The best order of 5 unequal ions in a linear harmonic trap

5 classical particles move on the x axis: 2 of kind A (charge q = 1, trap energy 1.5x²) and 3 of kind B (charge q = 2, trap energy x²). A pair at distance r adds qq′/r. Find the order in the ground state, and enclose its energy E₀.

Bounds, including the cost of other orders, are rounded outwards (lower ones down, upper ones up), and the closest rival's energy down and its slack up. Percentages come from the printed bounds.

Clusters first. Write each trap energy as kx²/2. The k total 12, so Lagrange's identity bounds the trap energy below by Σ_pairs kk′r²/24, and each pair can be minimized alone.
pair | number | energy | best r | minimum
AA | 1 | (3/8)r² + 1/r | 1.101 | 1.3628
AB | 6 | (1/4)r² + 2/r | 1.587 | 1.8899
BB | 3 | (1/6)r² + 4/r | 2.289 | 2.6207
So E₀ ≥ 20.56. The sum of a triple's three such pair energies has the minimum (certified as below) AAB 5.490 (×3), BAB 6.569 (×6), BBB 8.772 (×1). Each pair lies in 3 triples, and dividing the total by 3 gives E₀ ≥ 21.55. The 5 clusters of 4, divided by 3, give 22.87.

In a fixed order each pair energy is convex in x′ − x, so it lies above its tangent at trial positions, a constant force qq′/r². The particles then decouple. With G the net force on one from the others, minimizing kx²/2 − Gx gives E ≥ E_trial − Σ (kx − G)²/(2k) for that whole order. Take BAABB at −1.72, −0.66, −0.04, 0.79, 1.97. For each later particle, a row gives the distance, the pair energy and the force on that particle.
B₁ | 1.06, 1.8868, 1.78 | 1.68, 1.1905, 0.709 | 2.51, 1.5936, 0.635 | 3.69, 1.084, 0.294
A₂ | 0.62, 1.6129, 2.601 | 1.45, 1.3793, 0.951 | 2.63, 0.7605, 0.289
A₃ | 0.83, 2.4096, 2.903 | 2.01, 0.995, 0.495
B₄ | 1.18, 3.3898, 2.873
particle | G | kx | slack
B₁ | −3.418 | −3.44 | 0.00012
A₂ | −2.061 | −1.98 | 0.0011
A₃ | −0.088 | −0.12 | 0.00017
B₄ | 1.616 | 1.58 | 0.00032
B₅ | 3.951 | 3.94 | 3.0×10⁻⁵
The rows' pair energies sum to 5.7549 + 3.7527 + 3.4046 + 3.3898, and the trap adds 8.1192. The minimum for BAABB is therefore in [24.4194, 24.4213].

trial for BAABB | lower | upper | gap/E₀
equal spacing 0.9 from −1.7, matched to the equilibrium | 19.3 | 25.2 | 24%
equilibrium rounded to 0.1 | 24.15 | 24.46 | 1.3%
equilibrium rounded to 0.01 | 24.4194 | 24.4213 | 0.0078%
equilibrium rounded to 0.001 | 24.4209706 | 24.4209806 | 4.1×10⁻⁵%
Measured from the final upper bound, the cluster bounds leave 16%, 12% and 6.4%.

The closest rival, BABAB, taken at −1.8, −0.8, 0, 0.8, 1.8, has the unbalanced forces −0.239, 0.589, 0, −0.589, 0.239, so it can't go below its energy less its slack, 25.119 − 0.145 = 24.974. Certifying all 6 orders (up to reflection) at their equilibria, in interval arithmetic, took under 0.01 s.
rank | order | spacings | E, at least
1 | BAABB | 1.05, 0.63, 0.83, 1.18 | 24.4209784
2 | BABAB | 1.05, 0.77, 0.77, 1.05 | 25.095
3 | ABABB | 0.75, 0.80, 0.84, 1.17 | 26.84
4 | AABBB | 0.63, 0.73, 1.00, 1.15 | 27.60
5 | ABBAB | 0.73, 0.97, 0.75, 1.04 | 27.72
6 | ABBBA | 0.72, 0.95, 0.95, 0.72 | 30.47
The first equilibrium's energy is at most 24.4209785. So 24.4209784 ≤ E₀ ≤ 24.4209785, and the ground state is BAABB. Any inequivalent order costs at least 0.67 more, about 2.7% of E₀.